Weighted clusters for the spin-1 Heisenberg model with single-ion anisotropy on the rectangular lattice, J = (1, 0.8), Δ = 1, D = 2

Spins 1 sit on the infinite rectangular lattice (a square lattice of coupled chains). Its 2D cell has one site (A), and A(1,0) is A shifted by (1,0) cells. Each cell's two bonds form two symmetry classes:
class 1, J₁ = 1: A–A(1,0) (making chains)
class 2, J₂ = 0.8: A–A(0,1) (making chains)
H = Σ J (SˣᵢSˣⱼ + SʸᵢSʸⱼ + Δ SᶻᵢSᶻⱼ) + D Σ (Sᶻᵢ)² counts each bond once, with Δ = 1, D = 2 and ħ = 1. Bound the ground-state energy per site, e.

Bounds are rounded outwards (lower ones down, upper ones up), and a tiny safety margin can shift even round values. Unless stated otherwise, gaps and percentages come from the printed numbers.

Let t₁, t₂ be the means of ⟨SˣSˣ + SʸSʸ⟩ over each class, z₁, z₂ those of ⟨SᶻSᶻ⟩ over each class and q that of ⟨(Sᶻ)²⟩ over the sites. Then e = t₁ + 0.8 t₂ + z₁ + 0.8 z₂ + 2q. One bond splits by its total Sᶻ, with levels −2, 1, −1, −1, 1, 1 in class 1; −1.6, 0.8, −0.8, −0.8, 0.8, 0.8 in class 2. (Sᶻ)² is 0 or 1. Term by term, e ≥ −2 − 1.6 = −3.6000.

Any state bounds e from above. These repeat a unit along the given cell vectors, perhaps with commuting or disjoint gates on top, so that interval arithmetic can evaluate them on the infinite lattice.
optimized unit | repeated by | e ≤
two unentangled spins | (1,1) (1,−1) | −0.9388
one 10-site cluster | (3,−1) (1,3) | −1.0780
two 8-site clusters joined by four 3-site and two 2-site gates | (4,0) (0,4) | −1.1439

For Anderson's cluster bound, spread one cell's total couplings, 1 for t₁, 0.8 for t₂, 1 for z₁, 0.8 for z₂ and 2 for q, over the matching terms in a cluster, to make an operator W. Averaged over its symmetry copies, ⟨W⟩ = e in the ground state, so e ≥ λ for its lowest eigenvalue λ. The weights can be tuned, and other terms added with weights that cancel over equivalent places, since neither changes that average. These are five of 21 clusters tried with tuned weights, each the best trade-off of bound and simplicity in its size range, except IV, picked as a weaker contrast:
I, a class-2 bond with two of its six neighbours: A, A(0,1), A(−1,0), A(1,0)
II, A with its four neighbours: A, A(0,1), A(0,−1), A(1,0), A(−1,0)
III, a square with three of its eight neighbours: A, A(1,0), A(1,1), A(0,1), A(−1,0), A(−1,1), A(0,−1)
IV, A with two of its four neighbours and four further sites: A, A(1,0), A(−1,0), A(1,1), A(1,−1), A(−1,1), A(−1,−1)
V, a square with five of its eight neighbours: A, A(1,0), A(1,1), A(0,1), A(−1,0), A(−1,1), A(0,−1), A(1,−1), A(0,2)

The table has certified lower bounds on e, with the number of free weights in brackets. The gap is from a row's best bound to the best trial state's energy, relative to 2.4772, that state's depth below the infinite-temperature energy 4/3.
cluster | sites | bonds by class | equal weights | tuned weights | added pair terms | added three-site terms | gap | seconds
I | 4 | 2+1 | −1.6533 | −1.4962 (2) | none free | none free | 14% | 0.3
II | 5 | 2+2 | −1.4987 | −1.3569 (2) | none free | none free | 8.6% | 0.5
III | 7 | 4+4 | −1.4285 | −1.3025 (10) | −1.2766 (22) | −1.2749 (90) | 5.3% | 11
IV | 7 | 2+4 | −1.5762 | −1.4066 (2) | −1.3926 (5) | −1.3920 (12) | 10% | 2
V | 9 | 5+6 | −1.3959 | −1.2592 (26) | −1.2394 (86) | not run | 3.9% | 70
On V, tuned weights close 54% of the gap from −1.3959 and added pair terms 7.9%. The 5 sites of II beat the 7 of IV by 0.0351.

Number the sites of III from 1 to 7. Each row's terms share its weight evenly.
for | terms | equal weight | mean in a ground state of that W | tuned weight
t₁ | 1–2, 1–5 | 0.5 | −1.054 | 0.57
t₁ | 3–4, 4–6 | 0.5 | −1.086 | 0.43
t₂ | 1–4 | 0.2 | −0.968 | 0.83
t₂ | 1–7 | 0.2 | −0.906 | 0.15
t₂ | 2–3, 5–6 | 0.4 | −1.103 | −0.18
z₁ | 1–2, 1–5 | 0.5 | −0.155 | 0.67
z₁ | 3–4, 4–6 | 0.5 | −0.179 | 0.33
z₂ | 1–4 | 0.2 | −0.119 | −0.16
z₂ | 1–7 | 0.2 | −0.087 | 0.57
z₂ | 2–3, 5–6 | 0.4 | −0.178 | 0.39
q | 1 | 2/7 | 0.457 | 1.06
q | 2, 5 | 4/7 | 0.372 | 0.16
q | 3, 6 | 4/7 | 0.382 | 0.14
q | 4 | 2/7 | 0.440 | 0.57
q | 7 | 2/7 | 0.175 | 0.07
Equal weights let q be 0.175 on site 7 but 0.457 on the equivalent site 1. Tuning gives these two terms the weights 0.070 and 1.1, and both means become 0.380 in a mixture of the tuned W's lowest states. For total Sᶻ = 0, 1, 2, 3, 4, W's lowest levels are −1.3026, −1.2986, −1.2078, −1.0094, −0.6916, and no other sector goes below the least of them. With these rounded weights, interval Cholesky factorization proves W ≥ −1.3026, so e ≥ −1.3026. The table's −1.3025 comes from a separate certificate, with the weights tuned to seven decimals.

That optimum still tells apart operators that the lattice makes equivalent. Added terms equalize the sets (a), (b) and (c) in turn, each the best of up to four tried, using five of the twelve further free weights.
set | added terms | mean just before its turn | weight
(a) | Sᶻ₁Sᶻ₃, Sᶻ₁Sᶻ₆ | 0.025 | −0.009
(a) | Sᶻ₂Sᶻ₄, Sᶻ₄Sᶻ₅ | −0.021 | 0.111
(a) | Sᶻ₅Sᶻ₇, Sᶻ₂Sᶻ₇ | −0.021 | −0.102
(b) | Sᶻ₂Sᶻ₅ | −0.053 | −0.196
(b) | Sᶻ₃Sᶻ₆ | 0.010 | 0.196
(c) | SˣSˣ + SʸSʸ on 1–3, 1–6 | 0.913 | −0.387
(c) | SˣSˣ + SʸSʸ on 2–4, 4–5 | 0.919 | −0.019
(c) | SˣSˣ + SʸSʸ on 2–7, 5–7 | 0.926 | 0.406
The 15 earlier weights are now 1.097, −0.097, 0.146, 0.696, −0.042, 0.396, 0.604, 0.886, −0.201, 0.115, 1.519, 0.052, 0.269, 0.24, −0.08. With this rounding, W ≥ −1.2768, so e ≥ −1.2768, a gain of 0.0258. With unrounded weights, the three steps bring 84%, 10% and 6% of the gain. The table's −1.2766 comes from a separate certificate, with all 22 free weights tuned to seven decimals.

The best lower bound is the table's entry for V with added pair terms, whose certificate isn't printed. So −1.2394 ≤ e ≤ −1.1439, which is 0.2051 to 0.3006 below the unentangled state's −0.9388. Diagonalizing 10 sites with periods (3,−1) (1,3) gives an uncertified −1.2362.
uncertified mean | optimum of cluster V | best trial state | difference × coefficient in e
t₁ | −1.0466 | −1.0040 | 0.0426
t₂ | −0.9743 | −0.9469 | 0.0219
z₁ | −0.1055 | −0.0955 | 0.0100
z₂ | −0.0805 | −0.0685 | 0.0096
q | 0.3783 | 0.3839 | 0.0112
The last column adds up to 0.0953, which differs from cluster V's gap of 0.0955 owing to rounding.

Retuning cluster III, without added terms, at other values of D gives these bounds, beside some of its uncertified means:
D | e ≥ | q
0.5 | −1.9728 | 0.52
1 | −1.7269 | 0.47
1.5 | −1.5036 | 0.42
2.5 | −1.1235 | 0.34
3 | −0.9658 | 0.29
4 | −0.7123 | 0.21
Used as a trial state at another D, the original ground state has energy e + (q)(D − 2), which can't be below that row's bound. Since e ≤ −1.1439, D = 4 gives q ≥ (−0.7123 + 1.1439)/2 ≥ 0.215 and D = 0.5 gives q ≤ (−1.9728 + 1.1439)/(−1.5) ≤ 0.553.